Free energy of the lattice gas on the square lattice with second neighbours

The infinite square lattice with second neighbours has a site at each integer (x,y). Sites that differ by (1,0) or (0,1) share a bond of type 1, and those that differ by (1,−1) or (1,1) share a bond of type 2. Each site holds n = 0 or 1 particles. The Boltzmann weight has a factor (2/3)^(nᵢnⱼ) for each bond of type 1, (3/2)^(nᵢnⱼ) for each bond of type 2 and 2^nᵢ for each site. Bound κ = lim Z^(1/N), where Z sums these weights on a rectangle of N sites with free boundaries. The free energy per site is −kT ln κ.

Bounds are rounded outwards (lower ones down, upper ones up), and the gaps between them come from the printed numbers.

Let λₙ and μₙ be the growth factors of Z per row on an open strip and on a cylinder, with rows of n sites. Building Z column by column instead uses a matrix S that is symmetric, because the weights are mirror symmetric. Rayleigh's principle for S, with half of a strip as trial vector, gives κ^(n−m) ≥ λₙ/λₘ for odd m < n, and tr Sⁿ gives κⁿ ≤ μₙ for even n (Calkin–Wilf).

Each growth factor is the top eigenvalue of a transfer matrix T. Rows equivalent under spatial symmetry form one class. Entry (i, j) sums the weights of all rows of class j that can follow one of class i.

Strip of 1, on 0, 1: 3T = [3 6; 3 4], so λ₁ = (7 + √73)/6 ≈ 2.5907.
Strip of 2, on 00, 01, 11: 3T = [3 12 8; 3 13 8; 3 12 8] has the characteristic factor x² − 24x + 11, so λ₂ = (12 + √133)/3 ≈ 7.8442.
Cylinder of 2, joined both ways round, on 00, 01, 11: 18T = [18 72 32; 18 105 48; 18 108 72] maps (19, 27, 32) to (3310, 4713, 5562), so 5562/32 ≤ 18μ₂ ≤ 4713/27. Numerically, μ₂ ≈ 9.6815.
Strip of 3, on 000, 001, 010, 011, 101, 111: 18T = [18 72 36 96 72 64; 18 60 54 120 48 64; 18 108 24 96 162 96; 18 90 36 120 108 96; 18 48 81 144 32 64; 18 72 54 144 72 96] maps (23, 24, 32, 30, 26, 30) to (9966, 10350, 13746, 13014, 11230, 12942), so 13746/32 ≤ 18λ₃ ≤ 13014/30. Numerically, λ₃ ≈ 24.002.
Cylinder of 3, on 000, 001, 011, 111: 54T = [54 324 432 128; 54 396 612 192; 54 459 792 288; 54 486 972 432] maps (25, 34, 44, 55) to (38414, 52302, 67644, 84402), so 84402/55 ≤ 54μ₃ ≤ 52302/34. Numerically, μ₃ ≈ 28.461.
Strip of 4, on 0000, 0001, 0010, 0011, 0101, 0110, 0111, 1001, 1011, 1111: 54T = [54 216 216 288 432 144 384 216 576 256; 54 180 270 288 468 216 480 144 480 256; 54 270 234 360 630 144 480 324 936 384; 54 216 270 360 540 216 576 216 720 384; 54 234 315 360 825 216 624 216 840 384; 54 324 216 432 648 144 576 486 1296 576; 54 270 270 432 702 216 720 324 1080 576; 54 144 324 288 432 324 576 96 384 256; 54 180 351 360 630 324 720 144 624 384; 54 216 324 432 648 324 864 216 864 576] maps (27, 28, 37, 35, 40, 46, 46, 29, 38, 46) to (107074, 111496, 146808, 139416, 159753, 182520, 182196, 115390, 150861, 180774), so 180774/46 ≤ 54λ₄ ≤ 159753/40. Numerically, λ₄ ≈ 73.494.
Cylinder of 4, on 0000, 0001, 0011, 0101, 0111, 1111: 324T = [324 2592 3456 2592 4608 1024; 324 3024 4320 3780 6624 1536; 324 3240 5400 3888 8640 2304; 324 3780 5184 7137 10080 2304; 324 3726 6480 5670 12096 3456; 324 3888 7776 5832 15552 5184] maps (13, 18, 22, 27, 30, 37) to (373012, 511296, 630756, 766647, 857682, 1061100), so 766647/27 ≤ 324μ₄ ≤ 373012/13. Numerically, μ₄ ≈ 88.161.

Each eigenvalue lies between a Rayleigh quotient and the largest ratio (Tv)ᵢ/vᵢ of a positive vector (Collatz–Wielandt), and what follows uses those enclosures unrounded, or the exact values. The table skips some odd n, takes the best m, and gives the least gap so far in ln κ over the estimated entropy, Δ ≈ 0.620 per site.
n | m | κ ≥ | κ ≤ | gap/Δ | time
2 | 1 | 3.0278 | 3.1116 | 4.4% | <0.01 s
3 | 1 | 3.0438 | – | 3.6% | <0.01 s
4 | 3 | 3.0620 | 3.0643 | 0.12% | <0.01 s
5 | 3 | 3.0620 | – | 0.12% | <0.01 s
6 | 5 | 3.06219 | 3.06233 | 0.0074% | <0.01 s
8 | 7 | 3.0621947 | 3.0622046 | 0.00052% | <0.01 s
10 | 9 | 3.06219474 | 3.06219557 | 4.4×10⁻⁵% | 0.02 s
12 | 11 | 3.062194749 | 3.062194823 | 3.9×10⁻⁶% | 0.05 s
13 | 11 | 3.0621947496 | – | 3.9×10⁻⁶% | 0.04 s
14 | 13 | 3.0621947496 | 3.0621947565 | 3.6×10⁻⁷% | 0.2 s

Parity matters here: μ₃^(1/3) = 3.0532 is below κ.

Altogether 1.1191318973 ≤ ln κ ≤ 1.1191318996. With all weights raised to the powers 1 ∓ 0.0002, μ₁₄ gives κ ≤ 3.0618890767 and κ ≤ 3.0625004822. As ln κ is convex in that power, chords to κ ≥ 3.0621947496 bound its slope, the mean log weight per site: 0.499132 ≤ ⟨ln w⟩ ≤ 0.499181. So the entropy has 0.619950 ≤ ln κ − ⟨ln w⟩ ≤ 0.620000.